Delsarte–Yudin and Cohn–Woo three-point bounds for 20 particles on the sphere S³ with the Coulomb repulsion 1/r

N = 20 classical particles lie on the unit sphere in ℝ⁴, and r is the chord between two. The energy E sums 1/r over all 190 pairs, and E₀ is its minimum.

Bounds are rounded outwards (lower ones down, upper ones up). The percentages that pairs and triples leave or close come from the printed bounds.

With t = x·y = 1 − r²/2, a pair has f(t) = 1/(2 − 2t)^(1/2). The zonal polynomials of S³ are P₁ = t, P₂ = (4t² − 1)/3, P₃ = 2t³ − t, P₄ = (16t⁴ − 12t² + 1)/5, P₅ = (16t⁵ − 16t³ + 3t)/3, … By the addition theorem, each structure factor S_k = 1 + (1/10) Σ_pairs P_k(t) is a sum of squares. For h = Σ c_k P_k,
E = 200 c₀ − 10 h(1) + Σ_pairs (f − h) + 10 Σ_(k≥1) c_k S_k,
so E₀ ≥ 200 c₀ − 10 h(1) if h ≤ f and c₁, c₂, … ≥ 0.

Where should h touch f? The uniform moments are ⟨t^j⟩ = 0, 1/4, 0, 1/8, 0, … If S₁ to S_m vanished, a particle's 19 partners would have Σ t^j = 20⟨t^j⟩ − 1 = −1, 4, −1, 3/2, −1, … up to j = m. Rule m, the Gauss or Radau quadrature for these sums, puts w partners at each root t of a polynomial. As f's derivatives are nonnegative, its Hermite interpolant there is an h ≤ f. Each has c_k ≥ 0, and proves E₀ ≥ 10 Σ w f. The last column is the rule's own 1 + Σ w P_(m+1)(t), which no real configuration can make negative. All entries are calculated from the unrounded t and w.
m | polynomial | t (w) | f(t) | lower bound | S_(m+1)
1 | 19t + 1 | −1/19 (19) | 0.6892 | 130.9 | −5.3
2 | (t + 1)(6t − 1) | −1 (3.57), 1/6 (15.43) | 0.5000, 0.7746 | 137.36 | −5.0
3 | 5t² + t − 1 | −0.558 (8.52), 0.358 (10.48) | 0.5665, 0.8827 | 140.773 | −1.6
4 | (t + 1)(6t² − 1) | −1 (1), −0.408 (9), 0.408 (9) | 0.5000, 0.5959, 0.9192 | 141.356 | 0
The rule for m = 5 is the same. Rule 4 has S₆ = 4.8, S₇ = 0, S₈ = 0.25, S₉ = 0, S₁₀ = 2.2, and nothing negative up to k = 18, so by duality those degrees add nothing.

For an explicit h of degree 4, round the nodes to −1, −0.4, −0.4, 0.4, 0.4 (doubled where h is tangent). Calculated unrounded and shown to 5 decimals, f's divided differences are
order 0: 0.5, 0.59761, 0.59761, 0.91287, 0.91287
order 1: 0.16269, 0.21343, 0.39407, 0.76073
order 2: 0.08457, 0.2258, 0.45832
order 3: 0.10087, 0.29065
order 4: 0.13556
h = 0.5 + 0.16269(t + 1) + 0.08457(t + 1)(t + 0.4) + 0.10087(t + 1)(t + 0.4)² + 0.13556(t + 1)(t + 0.4)²(t − 0.4)
= 0.70398 + 0.34757t + 0.29868t² + 0.29065t³ + 0.13556t⁴
= 0.7956 + 0.49289 P₁ + 0.30026 P₂ + 0.14533 P₃ + 0.04236 P₄.
Here f − h = (t + 1)(t + 0.4)²(t − 0.4)² f⁽⁵⁾(ξ)/120 ≥ 0, h(1) = 1.77644 and E₀ ≥ 141.35.

Could real particles follow rule 4? Call its shells A, B, C. The polynomials ℓ_a = Σ ℓ_ak P_k that are 1 on shell a and 0 on the others are 0.1 + 0.9 P₂, 0.3275 − 1.2247 P₁ − 1.5523 P₂, 0.5725 + 1.2247 P₁ + 0.6523 P₂. Sums of their products would be uniform averages, so a pair in shell c, at t, would carry 20 Σ ℓ_ak ℓ_bk P_k(t)/n_k − ℓ_a(1)δ_bc − ℓ_b(1)δ_ac triangles with the other sides a and b, where n_k = 1, 4, 9 counts harmonics. The table uses the unrounded t and ℓ, and takes each triangle on one of its sides.
ab on c | Gram determinant | count
AA on A | −4 | 0
AB on A | −1.983 | 0
AC on A | −0.35 | 0
BB on A | −0.667 | 0
BC on A | 0 | 9
CC on A | −0.667 | 0
BB on B | 0.364 | 3.388
BC on B | 0.636 | 4.612
CC on B | 0.364 | 3.388
CC on C | 0.636 | 4.612
The counts aren't all integers.

For three distinct particles x, y, z let u = x·y, v = x·z, p = y·z − uv and q = (1 − u²)(1 − v²). The zonal polynomials of the azimuths about x become Q₀ = 1, Q₁ = p, Q₂ = (3p² − q)/2, Q₃ = (5p³ − 3pq)/2, Q₄ = (35p⁴ − 30p²q + 3q²)/8, Q₅ = (63p⁵ − 70p³q + 15pq²)/8, … Averaged over triples, M_k[i, j] = 18⟨u^i v^j Q_k⟩ + ⟨u^(i+j) (1 − u²)^k⟩ is positive semidefinite, by the same addition theorem, and the Gram determinant requires q ≥ p². A semidefinite program adds this up to total degree D, and interval arithmetic verifies its bound.
D | moments | nearest shells t (w) with w > 0.06, uncertified | lower bound | seconds
8 | 40 | −1 (1), −0.41 (9), 0.41 (9) | no gain | 0.3
10 | 66 | −1 (1), −0.41 (9), 0.41 (9) | no gain | 0.7
12 | 101 | −1 (1), −0.41 (9), 0.41 (9) | no gain | 1.8
14 | 146 | −1 (1), −0.41 (9), 0.41 (9) | no gain | 5.5

The best of 1000 numerical descents has, numerically, 2 kinds of site (12 + 8). Its pairs lie at t = −1 (×10), −0.442 (×48), −0.415 (×24), −1/3 (×12), −0.170 (×6), 0.170 (×6), 1/3 (×12), 0.415 (×24), 0.442 (×48), where f = 0.5000, 0.5889, 0.5945, 0.6124, 0.6536, 0.7763, 0.8660, 0.9244, 0.9463 (at the unrounded t). Its verified energy gives 141.356 ≤ E₀ ≤ 141.464. Random positions average 161.28, so the correlation energy (the amount that the upper bound saves) is 19.82. Pairs alone leave 0.54% of the correlation energy. Triples close 0% of that at D = 8, 0% at D = 10, 0% at D = 12 and 0% at D = 14, leaving 0.54%.